A few dressed operators in place of all of T1 and T2: 7 electrons in 6 orbitals of the chloromethyl radical with its C–H3 and C–H4 bonds stretched to 2.70 Å

The chloromethyl radical (CH₂Cl, SMILES [CH2]Cl), with its C–H3 and C–H4 bonds stretched from 1.07 to 2.70 Å. It lies in the yz plane. We keep 7 electrons in 6 atom-centred combinations of ROHF/def2-SVP orbitals of the doublet, and freeze the other 18. They are 1 = s(C), 2 = py(Cl), 3 = s(H3), 4 = s(H4), 5 = px(C), 6 = py(C).

H = Σ h_pq E_pq + ½ Σ (pq|rs)(E_pq E_rs − δ_qr E_ps), where E_pq = a_p†a_q + b_p†b_q, and a and b annihilate up and down electrons. Our bounds are for this finite model, defined by these rounded integrals, with h_pq = h_qp, (pq|rs) = (qp|rs) = (rs|pq) and all others zero. All energies are in millihartree.
h11 = −2643, h22 = −2082, h33 = −1504, h44 = −1504, h55 = −2361, h66 = −2445, h13 = −34, h14 = −34, h23 = 1, h24 = −1, h26 = −81, h34 = −10, h36 = 12, h46 = −12
(11|11) = 610, (11|22) = 246, (11|33) = 210, (11|44) = 210, (11|55) = 530, (11|66) = 557, (22|22) = 541, (22|33) = 143, (22|44) = 143, (22|55) = 291, (22|66) = 281, (33|33) = 605, (33|44) = 117, (33|55) = 190, (33|66) = 206, (44|44) = 605, (44|55) = 190, (44|66) = 206, (55|55) = 553, (55|66) = 521, (66|66) = 609
(12|12) = 1, (13|13) = 1, (14|14) = 1, (15|15) = 97, (16|16) = 104, (25|25) = 3, (26|26) = 3, (34|34) = 1, (36|36) = 3, (46|46) = 3, (56|56) = 29
(11|13) = −3, (11|14) = −3, (11|23) = 1, (11|24) = −1, (11|26) = −11, (11|36) = −14, (11|46) = 14, (22|23) = −1, (22|24) = 1, (22|34) = 2, (22|36) = −4, (22|46) = 4, (33|12) = −2, (33|13) = −9, (33|14) = −1, (33|16) = 31, (33|23) = 5, (33|24) = 1, (33|26) = −1, (33|34) = 12, (33|36) = −6, (33|46) = 1, (44|12) = 2, (44|13) = −1, (44|14) = −9, (44|16) = −31, (44|23) = −1, (44|24) = −5, (44|26) = −1, (44|34) = 12, (44|36) = −1, (44|46) = 6, (55|13) = −1, (55|14) = −1, (55|23) = 1, (55|24) = −1, (55|26) = −4, (55|36) = −15, (55|46) = 15, (66|23) = 1, (66|24) = −1, (66|26) = −5, (66|36) = −18, (66|46) = 18
(12|16) = −6, (13|16) = −3, (13|34) = −1, (13|36) = 1, (14|16) = 3, (14|34) = −1, (14|46) = −1, (15|35) = 1, (15|45) = 1, (16|23) = 1, (16|24) = 1, (16|36) = 4, (16|46) = 4, (25|56) = −1, (35|56) = −1, (36|46) = −1, (45|56) = 1

Can we bound the energy E of the lowest doublet to within 0.7 with a few well-chosen sums of cubic operators? The variational 2-RDM (two-electron reduced density matrix) lower bound, or bootstrap, is a semidefinite program. Its unknowns are the one- and two-body moments (expectation values), and it minimizes ⟨H⟩ under conditions that the true state meets. The moments that it finds, the minimizer, need not be those of any state. They can be taken real, and averaged over spin rotations and the changes of orbitals' signs that leave H unchanged. For an open shell, averaging over rotations makes the program smaller but the bound weaker. We start with the sum rules ⟨N⟩ = 7, ⟨E_pq N⟩ = 7⟨E_pq⟩ and ⟨S²⟩ = ¾, and with ⟨O†O⟩ ≥ 0 for every O that removes two electrons (the P condition), adds two (Q) or moves one (G). The three-index conditions T1 and T2 are large, so we impose them only on a few chosen operators, such as eigenvectors of their matrices at the current minimizer. Each can give a separate inequality, or a row of a small matrix, which covers their combinations too. At each step we try further conditions, shortlist them by their results, and from that list keep the cheapest that meets the target, or else the cheapest that gains at least half as much as the best.

For orbital 1, say, α1 = a1†a1, β1 = b1†b1, α1′ = 1 − α1, n1 = E11, m1 = 2 − n1, q1 = n1 − 1, S1 is its spin, and z1, s1 and d1 project on zero, single and double occupation. A configuration lists the number of electrons in each orbital. The upper bound comes from a trial state, here the lowest doublet eigenvector, at −9341.91. Its main configurations, with their weights rounded down, are 221110 73.6%, 211111 17.2%, 021112 2.0%, 121111 1.3%, 221011 1.0%, 220111 1.0%. Numbers are computed in floating point unless they are called proved. Proved bounds are rounded outwards. Unproved energies and gains can be off by 1 in their last digit, as we round them so that they add up. Working uses the printed numbers, an expectation value given without working uses the unrounded moments, and a 0 may be a small number rounded.

Step 1. P, Q and G give −9353.98, which leaves a gap of 12.07. We show a few of the moments, rounded, in units of 10⁻³. We mostly pick ones that differ a lot from the trial state's, or that a test below depends on.
moment | meaning | trial state | minimizer
z1 | s(C) empty | 21 | 47
S1·S5 | spin correlation of s(C) and px(C) | 6 | 29
S3·S4 | spin correlation of s(H3) and s(H4) | −696 | −232
S3·S6 | spin correlation of s(H3) and py(C) | −15 | −191
S4·S6 | spin correlation of s(H4) and py(C) | −15 | −191
E63 | an electron from s(H3) to py(C) | 130 | 228
E51² | a pair from s(C) to px(C) | 0 | −147
Against the trial state, the minimizer changes the terms of H that move no electrons by +2.8. Among the others, it saves most on moving a pair from s(C) to px(C) (−14.2), then an electron from s(H3) to py(C) (−6.5), then an electron from s(H4) to py(C) (−6.5).

Erdahl's T1 condition is ⟨O†O + OO†⟩ ≥ 0 for any sum O of products of three annihilators. The three-body terms cancel. T2 is like T1, but for products of a creator followed by two annihilators.
We count one eigenvector for each spin multiplet, and mark the quartets with a star. T1's lowest eigenvalues are −65, −32, −29, −26, −25, −20, −18*, −10, −9.6*, −9.0. T2's lowest eigenvalues are −63, −60, −42*, −35, −34, −32, −31, −28*, −25*, −24. The lowest eigenvector of T1 begins 0.58 b4b3a3 − 0.58 b4a4b3 − 0.25 b4b3a1 − 0.21 b6b3a3 − 0.21 b6b4a4. These terms carry 82% of its weight, and on their own give ⟨O†O + OO†⟩ = −3.

To find the numbered tests, we scan thousands of simple three-index inequalities at the minimizer, and pick a few that it breaks, favouring short ones with a large estimated gain.

T2′ extends T2 by letting each of its two squares add its own single annihilators, on any of the same orbitals, to O.
(1) This tests the spins and occupations of s(C) and px(C) with the T2′ operators u = a1E15 and v = m1a5, writing (u,v) for ⟨u†v + vu†⟩.
(u,u) = ⟨m1 − z1 − 2 S1·S5⟩ = 141 − 47 − 2(29) = 36
(v,v) = ⟨m1 + 2 z1⟩ = 141 + 2(47) = 235
(u,v) = ⟨½ m1 + z1⟩ = ½(141) + 47 = 117.5
For O = 2u − v, (O,O) = 4(36) + 235 − 4(117.5) = −91, which is impossible. The trial state gives 69. Mixing in 91/160 ≈ 57% of the trial state would repair it, so alone it can close at most that much of the gap.

Three sets in braces give the orbitals for each of O's three factors. Eigenvectors halfway to the trial state are taken at the mean of its moments and the minimizer's.
A condition's cost is its number of Lagrange multipliers: one for an equation or inequality, and r(r + 1)/2 for each spin block with r rows, which makes 2034 for P, Q and G. Its gain is the rise in the bound when we add it and solve again.
To search for good orbitals for a type of condition, we estimate the gains of many choices, solve with up to three of the most promising, and list the best. Other candidates may just take the orbitals of a numbered test. In all we solve with 12 conditions, and list 11.
condition | cost | gain
lowest T2 eigenvector | 1 | 0.59
(1) alone | 1 | 1.04
8 lowest T1 eigenvectors as separate inequalities | 8 | 2.66
8 lowest T2 eigenvectors as separate inequalities | 8 | 2.28
8 lowest T2 eigenvectors as one matrix | 24 | 2.40
8 lowest T2 eigenvectors halfway to the trial state as one matrix | 24 | 4.37
8 lowest T1 eigenvectors as one matrix | 29 | 3.38
8 lowest T1 eigenvectors halfway to the trial state as one matrix | 29 | 3.81
16 lowest T1 eigenvectors as one matrix | 108 | 4.15
T2′ on the commutators [H, a_p] | 171 | 0.00
T1 on {3,4}{1,3,6}{1,4,6} | 181 | 2.37
We keep the 8 lowest T1 eigenvectors as separate inequalities, and the gap falls to 9.41.

Step 2. The unit is now 10⁻⁴.
moment | meaning | trial state | minimizer
z1 | s(C) empty | 215 | 389
S1·S5 | spin correlation of s(C) and px(C) | 59 | 275
S3·S4 | spin correlation of s(H3) and s(H4) | −6963 | −3117
S4·S6 | spin correlation of s(H4) and py(C) | −146 | −1612
E51² | a pair from s(C) to px(C) | 0 | −1071

T1's lowest eigenvalues are −404, −241, −193, −175*, −146, −103, −100, −49, −49*, −41. T2's lowest eigenvalues are −463, −435*, −376*, −332, −318, −270, −253*, −251, −237, −236. The lowest eigenvector of T2 begins 0.43 a3†b4a4 + 0.43 a4†b3a3 + 0.25 a6†b3a3 − 0.25 a6†b4a4 + 0.21 b3†b4b3 − 0.21 b4†b4b3. These terms carry 58% of its weight, and on their own give ⟨O†O + OO†⟩ = 578, so the small terms are what makes it negative.

(2) This tests the spins and occupations of s(C) and px(C) with the T2′ operators u = a1E15, v = m1a5 and w = E15a4.
(u,u) = ⟨m1 − z1 − 2 S1·S5⟩ = 286
(v,v) = ⟨m1 + 2 z1⟩ = 2003
(w,w) = ⟨½ − ½ q4 − ½ q5 + ½ m1q4 + ½ m1q5 + ½ q4q5 − 2 S1·S5⟩ = 5642
(u,v) = ⟨½ m1 + z1⟩ = 1001
(u,w) = ⟨−½ E41 + ½ E41m1 + ½ E41q5⟩ = −821
(v,w) = ⟨−½ E41 − ½ E41m1 − ½ E51E45⟩ = −783
For O = 9u − 4v + w, (O,O) = 81(286) + 16(2003) + 5642 − 72(1001) + 18(−821) − 8(−783) = −19730, which is impossible. The trial state gives 11586. So alone it can close at most 19730/31316 ≈ 63% of the gap.

We solve with 11 conditions, and list 10.
condition | cost | gain
lowest T2 eigenvector | 1 | 0.15
(2) alone | 1 | 1.25
8 lowest T1 eigenvectors as separate inequalities | 8 | 1.57
8 lowest T2 eigenvectors as separate inequalities | 8 | 1.71
16 lowest T2 eigenvectors as separate inequalities | 16 | 2.19
8 lowest T2 eigenvectors as one matrix | 21 | 1.71
8 lowest T1 eigenvectors as one matrix | 29 | 2.79
8 lowest T1 eigenvectors halfway to the trial state as one matrix | 29 | 3.56
T2 on {1,4}†{5}{1,3,4} | 99 | 2.09
8 lowest T1 eigenvectors in one matrix with those kept | 108 | 4.19
We keep the 16 lowest T2 eigenvectors as separate inequalities, and the gap falls to 7.22.

Step 3.
moment | meaning | trial state | minimizer
z1 | s(C) empty | 215 | 306
S1·S5 | spin correlation of s(C) and px(C) | 59 | 143
S3·S4 | spin correlation of s(H3) and s(H4) | −6963 | −1846
S4·S5 | spin correlation of s(H4) and px(C) | −63 | −1540
E51² | a pair from s(C) to px(C) | 0 | −726

T1's lowest eigenvalues are −166, −149, −118, −107, −98, −92*, −83, −74, −31, −23. T2's lowest eigenvalues are −201, −186, −184, −173, −156*, −150*, −144*, −142, −123, −98. The lowest eigenvector of T2 begins 0.36 a3†b6a1 − 0.36 a4†b6a1 − 0.30 a4†b3a3 − 0.30 a3†b4a4 − 0.20 a6†b3a3. These terms carry 48% of its weight, and on their own give ⟨O†O + OO†⟩ = 168.

(3) This tests the amplitude for moving an electron from s(C) to s(H3) with the T2′ operators u = a1E15, v = m1a5 and w = E15a3.
(u,u) = ⟨m1 − z1 − 2 S1·S5⟩ = 381
(v,v) = ⟨m1 + 2 z1⟩ = 1586
(w,w) = ⟨½ − ½ q3 − ½ q5 + ½ m1q3 + ½ m1q5 + ½ q3q5 − 2 S1·S5⟩ = 5581
(u,v) = ⟨½ m1 + z1⟩ = 793
(u,w) = ⟨−½ E31 + ½ E31m1 + ½ E31q5⟩ = −745
(v,w) = ⟨−½ E31 − ½ E31m1 − ½ E51E35⟩ = −323
For O = 11u − 5v + w, (O,O) = 121(381) + 25(1586) + 5581 − 110(793) + 22(−745) − 10(−323) = −9058, which is impossible. The trial state gives 16879.

We solve with 11 conditions, and list 10.
condition | cost | gain
lowest T1 eigenvector | 1 | 0.39
(3) with any coefficients | 6 | 0.24
8 lowest T1 eigenvectors as separate inequalities | 8 | 1.10
8 lowest T2 eigenvectors as separate inequalities | 8 | 1.59
8 lowest T2 eigenvectors as one matrix | 21 | 1.65
8 lowest T1 eigenvectors as one matrix | 29 | 1.61
16 lowest T2 eigenvectors as one matrix | 81 | 2.34
8 lowest T1 eigenvectors in one matrix with those kept | 108 | 2.45
T2 on {1}†{1,3,4}{3,4,5} | 126 | 1.03
8 lowest T2 eigenvectors in one matrix with those kept | 165 | 2.60
We keep the 8 lowest T2 eigenvectors as separate inequalities, and the gap falls to 5.63.

Step 4.
moment | meaning | trial state | minimizer
q5 | excess electrons in px(C) | 0 | −2196
s5 | px(C) singly occupied | 10000 | 7686
m1q5 | holes in s(C) times excess electrons in px(C) | 0 | 139
S3·S4 | spin correlation of s(H3) and s(H4) | −6963 | −2043
E51² | a pair from s(C) to px(C) | 0 | −946
Against the trial state, the minimizer changes the terms of H that move no electrons by −7.1. Among the others, it saves most on moving a pair from s(C) to px(C) (−9.2), then an electron from s(H4) to py(C) (−3.2), then an electron from s(H3) to py(C) (−3.2).

T1's lowest eigenvalues are −157, −132, −126, −70*, −42, −35, −30, −30, −26, −23. T2's lowest eigenvalues are −130, −121, −107, −103, −96*, −87*, −66, −63*, −62, −45. The lowest eigenvector of T1 begins 0.57 b4a4b3 − 0.57 b4b3a3 + 0.32 b6b4a4 + 0.32 b6b3a3 + 0.16 b4b3a1. These terms carry 88% of its weight, and on their own give ⟨O†O + OO†⟩ = −20.

(4) This tests the amplitude for moving an electron from s(C) to s(H3) with the T1 operators u = a1a5b5, v = a3a5b5 and w = a4a5b5.
(u,u) = ⟨α1α5β5 + α1′α5′β5′⟩ = ⟨½ + ½ q5 − ½ s5 − ½ m1q5⟩ = −10, which is already impossible
(v,v) = ⟨α3α5β5 + α3′α5′β5′⟩ = ⟨½ − ½ s5 + ½ q3q5⟩ = 1158
(w,w) = ⟨α4α5β5 + α4′α5′β5′⟩ = ⟨½ − ½ s5 + ½ q4q5⟩ = 1158
(u,v) = ⟨−a3†a1 + a3†a1α5 + a3†a1β5⟩ = ⟨½ E31q5⟩ = −192
(u,w) = ⟨−a4†a1 + a4†a1α5 + a4†a1β5⟩ = ⟨½ E41q5⟩ = −192
(v,w) = ⟨−a4†a3 + a4†a3α5 + a4†a3β5⟩ = ⟨½ E43q5⟩ = 189
For O = 10u + v + w, (O,O) = 100(−10) + 1158 + 1158 + 20(−192) + 20(−192) + 2(189) = −5986, which is impossible. The trial state gives 0.

condition | cost | gain
lowest T2 eigenvector | 1 | 0.24
T1 on {5}{5}{1,3,4} | 6 | 0.23
8 lowest T1 eigenvectors as separate inequalities | 8 | 0.85
8 lowest T2 eigenvectors as separate inequalities | 8 | 1.06
13 lowest T1 eigenvectors as separate inequalities | 13 | 0.85
8 lowest T2 eigenvectors as one matrix | 21 | 1.08
8 lowest T1 eigenvectors as one matrix | 29 | 1.04
8 lowest T1 eigenvectors in one matrix with those kept | 108 | 1.46
8 lowest T2 eigenvectors in one matrix with those kept | 288 | 1.82
We keep the 8 lowest T2 eigenvectors as separate inequalities, and the gap falls to 4.57.

Step 5.
moment | meaning | trial state | minimizer
q5 | excess electrons in px(C) | 0 | −704
m1q5 | holes in s(C) times excess electrons in px(C) | 0 | 62
S3·S4 | spin correlation of s(H3) and s(H4) | −6963 | −4957
S4·S5 | spin correlation of s(H4) and px(C) | −63 | −613
E51² | a pair from s(C) to px(C) | 0 | −340

T1's lowest eigenvalues are −173, −103, −76, −56, −50, −45, −41, −31, −23*, −22. T2's lowest eigenvalues are −134, −126, −114, −94, −85*, −84, −80*, −73, −73, −67. The lowest eigenvector of T1 begins 0.51 b4b3a3 − 0.47 b4a4b3 − 0.28 b6b3a1 − 0.27 b6b4a1 − 0.23 b5a5b2. These terms carry 69% of its weight, and on their own give ⟨O†O + OO†⟩ = 170.

(5) This tests the amplitude for moving a pair from px(C) to py(C) with the T1 operators u = a1a5b5, v = a1a6b6 and w = a4a5b5.
(u,u) = ⟨α1α5β5 + α1′α5′β5′⟩ = ⟨½ + ½ q5 − ½ s5 − ½ m1q5⟩ = 5000 + ½(−704) − ½(9258) − ½(62) = −12, which is already impossible
(v,v) = ⟨α1α6β6 + α1′α6′β6′⟩ = ⟨½ m1 + d6 − ½ m1n6⟩ = ½(857) + 317 − ½(1192) = 149.5
(w,w) = ⟨α4α5β5 + α4′α5′β5′⟩ = ⟨½ − ½ s5 + ½ q4q5⟩ = 5000 − ½(9258) + ½(7) = 374.5
(u,v) = ⟨a6†b6†b5a5⟩ = ⟨½ E65²⟩ = ½(77) = 38.5
(u,w) = ⟨−a4†a1 + a4†a1α5 + a4†a1β5⟩ = ⟨½ E41q5⟩ = ½(−53) = −26.5
(v,w) = 0
For O = 12u − 3v + w, (O,O) = 144(−12) + 9(149.5) + 374.5 − 72(38.5) + 24(−26.5) − 6(0) = −3416, which is impossible. The trial state gives 1286. So alone it can close at most 3416/4702 ≈ 73% of the gap.

condition | cost | gain
(5) alone | 1 | 0.05
8 lowest T1 eigenvectors as separate inequalities | 8 | 0.28
8 lowest T2 eigenvectors as separate inequalities | 8 | 0.19
8 lowest T2 eigenvectors as one matrix | 24 | 0.24
8 lowest T2 eigenvectors halfway to the trial state as one matrix | 24 | 0.30
8 lowest T1 eigenvectors as one matrix | 36 | 0.50
8 lowest T1 eigenvectors halfway to the trial state as one matrix | 36 | 0.66
T2 on {1,3,6}†{1}{3,4} | 99 | 0.04
8 lowest T1 eigenvectors in one matrix with those kept | 121 | 0.69
8 lowest T2 eigenvectors in one matrix with those kept | 456 | 1.16
We keep the 8 lowest T1 eigenvectors halfway to the trial state as one matrix, and the gap falls to 3.91.

Step 6.
moment | meaning | trial state | minimizer
q5 | excess electrons in px(C) | 0 | −971
m1q5 | holes in s(C) times excess electrons in px(C) | 0 | 47
S3·S4 | spin correlation of s(H3) and s(H4) | −6963 | −4756
S4·S6 | spin correlation of s(H4) and py(C) | −146 | −870
E51² | a pair from s(C) to px(C) | 0 | −358

T1's lowest eigenvalues are −142, −68, −42, −39, −33, −25, −24*, −18, −15, −13. T2's lowest eigenvalues are −172, −127, −124*, −116, −110*, −88, −80, −70, −63, −61*. The lowest eigenvector of T2 begins 0.53 a4†b6a1 − 0.35 a4†a4b3 − 0.34 b4†b4b3 + 0.28 b4†b6b1 − 0.25 a4†a6b1. These terms carry 66% of its weight, and on their own give ⟨O†O + OO†⟩ = 1579.

(6) This tests the amplitude for moving an electron from s(C) to s(H4) with the T1 operators u = a1a5b5, v = a1a4b4 and w = a1b1a4.
(u,u) = ⟨α1α5β5 + α1′α5′β5′⟩ = ⟨½ + ½ q5 − ½ s5 − ½ m1q5⟩ = 5000 + ½(−971) − ½(8989) − ½(47) = −3.5, which is already impossible
(v,v) = ⟨α1α4β4 + α1′α4′β4′⟩ = ⟨½ + ½ q4 − ½ s4 − ½ m1q4⟩ = 5000 + ½(23) − ½(9670) − ½(159) = 97
(w,w) = ⟨α1β1α4 + α1′β1′α4′⟩ = ⟨½ − ½ m1 + ½ q4 + z1 − ½ m1q4⟩ = 5000 − ½(922) + ½(23) + 239 − ½(159) = 4710
(u,v) = ⟨a5†b5†b4a4⟩ = ⟨½ E54²⟩ = ½(17) = 8.5
(u,w) = ⟨−a5†b5†b1a4⟩ = ⟨−½ E51E54⟩ = −½(−99) = 49.5
(v,w) = ⟨b4†b1α1′ − b4†b1α4⟩ = ⟨−½ E41n4 + ½ E41m1⟩ = −½(1130) + ½(58) = −536
For O = 20u − 6v − w, (O,O) = 400(−3.5) + 36(97) + 4710 − 240(8.5) − 40(49.5) + 12(−536) = −3650, which is impossible. The trial state gives 1676. So alone it can close at most 3650/5326 ≈ 69% of the gap.

condition | cost | gain
(6) alone | 1 | 0.01
8 lowest T1 eigenvectors as separate inequalities | 8 | 0.13
8 lowest T2 eigenvectors as separate inequalities | 8 | 0.15
8 lowest T2 eigenvectors as one matrix | 24 | 0.20
8 lowest T1 eigenvectors as one matrix | 29 | 0.21
8 lowest T1 eigenvectors halfway to the trial state as one matrix | 29 | 0.31
16 lowest T2 eigenvectors as one matrix | 81 | 0.26
T2 on {1,6}†{1,4}{3,4} | 126 | 0.01
8 lowest T1 eigenvectors in one matrix with those kept | 256 | 0.47
8 lowest T2 eigenvectors in one matrix with those kept | 456 | 0.81
We keep the 8 lowest T1 eigenvectors in one matrix with those kept, and the gap falls to 3.44.

We stop here, at our limit of six steps.

These six additions cost 332, and fall short of the target. Leaving out each addition in turn would lose 0.00, 0.20, 0.36, 0.49, 0.00 and 0.47. For comparison, P, Q and G would leave 3.01 with all of T1 at a cost of 2695, or 1.67 with all of T2′ at a cost of 30201.

For the member of the multiplet with Sz = S, which S₊ annihilates, instead of the average over rotations, P, Q and G alone would cost 5772 and leave an energy gap of 8.77.

For the conditions that we kept, the Lagrange multipliers write H as a constant plus terms with nonnegative expectation values (a sum-of-squares certificate, too long to print). Rounding them and the trial state, checking in exact arithmetic and rounding the result outwards proves −9345.36 ≤ E ≤ −9341.91.
Evaluating the certificate in the trial state shows where the remaining gap is, rounded so as to add up: 0.01 in P, 0.27 in Q, 1.05 in G, 0.54 in step 2's addition, 0.29 in step 3's addition, 0.74 in step 4's addition and 0.54 in step 6's addition. The other conditions have under 0.01 each.